A ring of 24 squares around 1/4 of a flux quantum

A B C D E F G
H I J ○ ○ ○ K
L M N O P Q R
S T U V W X ·

A flux f = 1/4 threads the hole ○, and the lettered unit squares are field-free, with Neumann walls. Bound the lowest eigenvalue λ₁ of the continuum magnetic Laplacian.

Bounds, including those on the difference between two levels, are rounded outwards (lower ones down, upper ones up). Gaps and that difference come from the printed bounds.

For an upper bound, let ψ have constant modulus, and let its phase change only across the strips from the hole to the outside: D, E, F and K of length 1; OV, PW and QX of length 2; HIJ of length 3. They add like resistors, to Σ1/length = 35/6, so λ₁ ≤ (π/2)²/(24×35/6) ≤ 0.0177.

From below, split ψ into its means on the squares and a remainder, which costs at least π². That gives 1/λ₁ ≤ 1/a + 1/π², where a is the lowest level of the squares' graph Laplacian, with the phase π/2 on NO and UV. Less 0.00977, that matrix has these Gaussian pivots:

square | neighbours | diagonal | pivot
A | B H | 1.99023 | 1.990
B | A C I | 2.99023 | 2.488
C | B D J | 2.99023 | 2.588
D | C E | 1.99023 | 1.604
E | D F | 1.99023 | 1.367
F | E G | 1.99023 | 1.259
G | F K | 1.99023 | 1.196
H | A I L | 2.99023 | 2.363
I | B H J M | 3.99023 | 2.839
J | C I N | 2.99023 | 1.839
K | G R | 1.99023 | 1.141
L | H M S | 2.99023 | 2.422
M | I L N T | 3.99023 | 2.869
N | J M O U | 3.99023 | 2.811
O | N P V | 2.99023 | 2.634
P | O Q W | 2.99023 | 2.611
Q | P R X | 2.99023 | 2.607
R | K Q | 1.99023 | 0.723
S | L T | 1.99023 | 1.442
T | M S U | 2.99023 | 1.479
U | N T V | 2.99023 | 1.412
V | O U W | 2.99023 | 1.391
W | P V X | 2.99023 | 1.335
X | Q W | 1.99023 | 0.00024

All 24 are positive, so a > 0.00977 and λ₁ ≥ 0.00976. On Crouzeix–Raviart triangles of diameter h:

h | edges | Liu's bound | linear Ritz | gap/Ritz | time
1 | 159 | 0.0105 | 0.0125 | 16% | 20 ms
1/2 | 606 | 0.01108 | 0.01185 | 6.5% | 30 ms
1/4 | 2364 | 0.01129 | 0.01160 | 2.7% | 60 ms
1/8 | 9336 | 0.01138 | 0.01151 | 1.1% | 0.4 s

Given Liu's bound on a higher level, Lehmann–Goerisch with quartic elements encloses two.

f | graph bound | given | λ₁ | λ₂ | strips' bound
1/12 | 0.00113 | λ₃ ≥ 0.295 | 0.001339 to 0.001340 | 0.1731 to 0.1732 | π²/5040 ≤ 0.00196
1/6 | 0.00449 | λ₃ ≥ 0.314 | 0.005265 to 0.005266 | 0.1562 to 0.1563 | π²/1260 ≤ 0.00784
1/4 | 0.00976 | λ₃ ≥ 0.338 | 0.01143 to 0.01144 | 0.1364 to 0.1365 | π²/560 ≤ 0.0177
1/3 | 0.0161 | λ₃ ≥ 0.36 | 0.01905 to 0.01906 | 0.1177 to 0.1178 | π²/315 ≤ 0.0314
5/12 | 0.0222 | λ₃ ≥ 0.377 | 0.02625 to 0.02626 | 0.1035 to 0.1036 | 5π²/1008 ≤ 0.0490
1/2 | 0.0250 | λ₃ ≥ 0.384 | 0.02948 to 0.02949 | 0.09795 to 0.09796 | π²/140 ≤ 0.0705

At f = 1/2 they avoid crossing by 0.0684 to 0.0685, and the lower quartic state has these probabilities, in percent and uncertified:

5.9 5.4 4.3 2.5 0.9 0.1 0.1
6.1 5.7 5.1   ○   ○   ○ 0.7
6.3 6.0 5.6 5.0 4.2 3.0 1.8
6.4 6.2 5.7 5.1 4.3 3.6   ·